The transverse-field Ising model on a 10-site fragment of the body-centred cubic lattice, at Γ = 4

With Pauli matrices on 10 sites, H = C − Γ Σ Xᵢ and C = Σ J ZᵢZⱼ over 15 bonds:
J = −1 on 1–2, 1–3, 1–4, 2–5, 2–7, 3–6, 3–7, 4–7, 5–8, 5–9, 6–8, 6–10, 7–8, 7–9, 7–10
Bound the lowest energy E₀.

Bounds are rounded outwards (lower ones down, upper ones up), and the values g(b) are rounded down before they are summed. Errors come from the printed bounds.

C is least, −15, in 2 configurations, such as all up. So −15 − 10×4 = −55 ≤ E₀ ≤ −40, the energy with every X = 1. Give each site half of its bonds' energy, of size at most ½Σ|J|. Xᵢ anticommutes with that, so E₀ ≥ −3×√(4² + 1²) − 6×√(4² + 1.5²) − √(4² + 3²) ≥ −43.002.

No off-diagonal element is positive, so E₀ ≥ min Hψ/ψ over configurations, for any ψ > 0 (Barta). Take ψ = r^(C/2) with r = 0.886. If flipping site i raises C by 2bᵢ, then Hψ/ψ = Σ g(bᵢ) with g(b) = −b/2 − 4×0.886ᵇ, which is at least −4.935 at b = 6, −4.465 at 4, −4.283 at 3, −4.14 at 2, −4.044 at 1, −4 at 0, −4.015 at −1, −4.096 at −2, −4.252 at −3, −4.492 at −4, −5.27 at −6. The worst configuration at each value of C:
C | configurations | down spins of the worst | Hψ/ψ
−15 | 2 | {} | g(6) + 6g(3) + 3g(2) ≥ −43.053
−11 | 6 | {4} | g(4) + 5g(3) + 2g(2) + g(1) + g(−2) ≥ −42.3
−9 | 18 | {1} | g(6) + 3g(3) + 2g(2) + 2g(1) + g(0) + g(−3) ≥ −42.404
−7 | 30 | {1…8} | 4g(3) + 2g(2) + 2g(1) + 2g(−2) ≥ −41.692
−5 | 78 | {2,4} | 3g(3) + 3g(2) + g(1) + g(−1) + g(−2) + g(−3) ≥ −41.676
−3 | 156 | {7} | 3g(3) + 3g(1) + 3g(0) + g(−6) ≥ −42.251
−1 | 222 | {1…7} | 3g(3) + g(2) + g(0) + 2g(−1) + 2g(−2) + g(−3) ≥ −41.463
1 | 222 | {2,3,4} | g(3) + 2g(2) + 2g(1) + g(0) + g(−2) + 3g(−3) ≥ −41.503
3 | 156 | {1,7} | 2g(3) + g(1) + 2g(0) + 2g(−1) + g(−2) + g(−3) + g(−6) ≥ −42.258
5 | 78 | {1,4,5,7} | g(3) + g(2) + g(0) + 3g(−1) + g(−2) + 2g(−3) + g(−4) ≥ −41.56
7 | 30 | {2,3,4,8} | 2g(2) + 2g(−1) + 2g(−2) + 4g(−3) ≥ −41.51
9 | 18 | {1,5,7} | g(3) + g(0) + 2g(−1) + 2g(−2) + 3g(−3) + g(−6) ≥ −42.531
11 | 6 | {1,4,5,6,7} | g(2) + g(−1) + 2g(−2) + 5g(−3) + g(−4) ≥ −42.099
15 | 2 | {1,5,6,7} | 3g(−2) + 6g(−3) + g(−6) ≥ −43.07
So Barta's bound is E₀ ≥ −43.07.

The eigenvector certifies −41.00286 ≤ E₀ ≤ −41.00285. It has mean X ≈ 0.97, and weight ≈ 0.016 on the 2 minima of C. Optimized Barta and Rayleigh bounds, with sizes counted after symmetry, and errors from that upper end relative to the 1.00285 that it gains below −40:
  log ψ ∝ C (1 parameter): −43.052 (204%) and −40.981 (2.2%)
  a weight per bond (4 parameters): −42.931 (192%) and −40.981 (2.2%)
  + ZᵢZⱼ at distance 2 (10 parameters): −41.241 (24%) and −41.00201 (0.084%)
  + all ZᵢZⱼ (12 parameters): −41.097 (9.4%) and −41.00272 (0.013%)
  + any function of each bᵢ (18 parameters): −41.032 (2.9%) and −41.00282 (<0.01%)
Minimizing ⟨H⟩ subject only to ⟨O†O⟩ ≥ 0 needs no enumeration. It gives −41.030 (2.7%; 40 moments) with O spanned by 1 and single Paulis, −41.030 (2.7%; 75 moments) with bond ZZ too and −41.00331 (0.046%; 392 moments, 0.4 s) with all bond strings.

The two simple lower bounds at other fields, each retuned:
Γ | anticommutation ≥ | r | Barta ≥ | E₀ ≤
0.25 | −15.23 | 0.531 | −15.45 | −15.11
1 | −18.23 | 0.692 | −18.54 | −16.83
3 | −33.86 | 0.8542 | −33.96 | −31.42
10 | −101.27 | 0.9515 | −101.27 | −100.37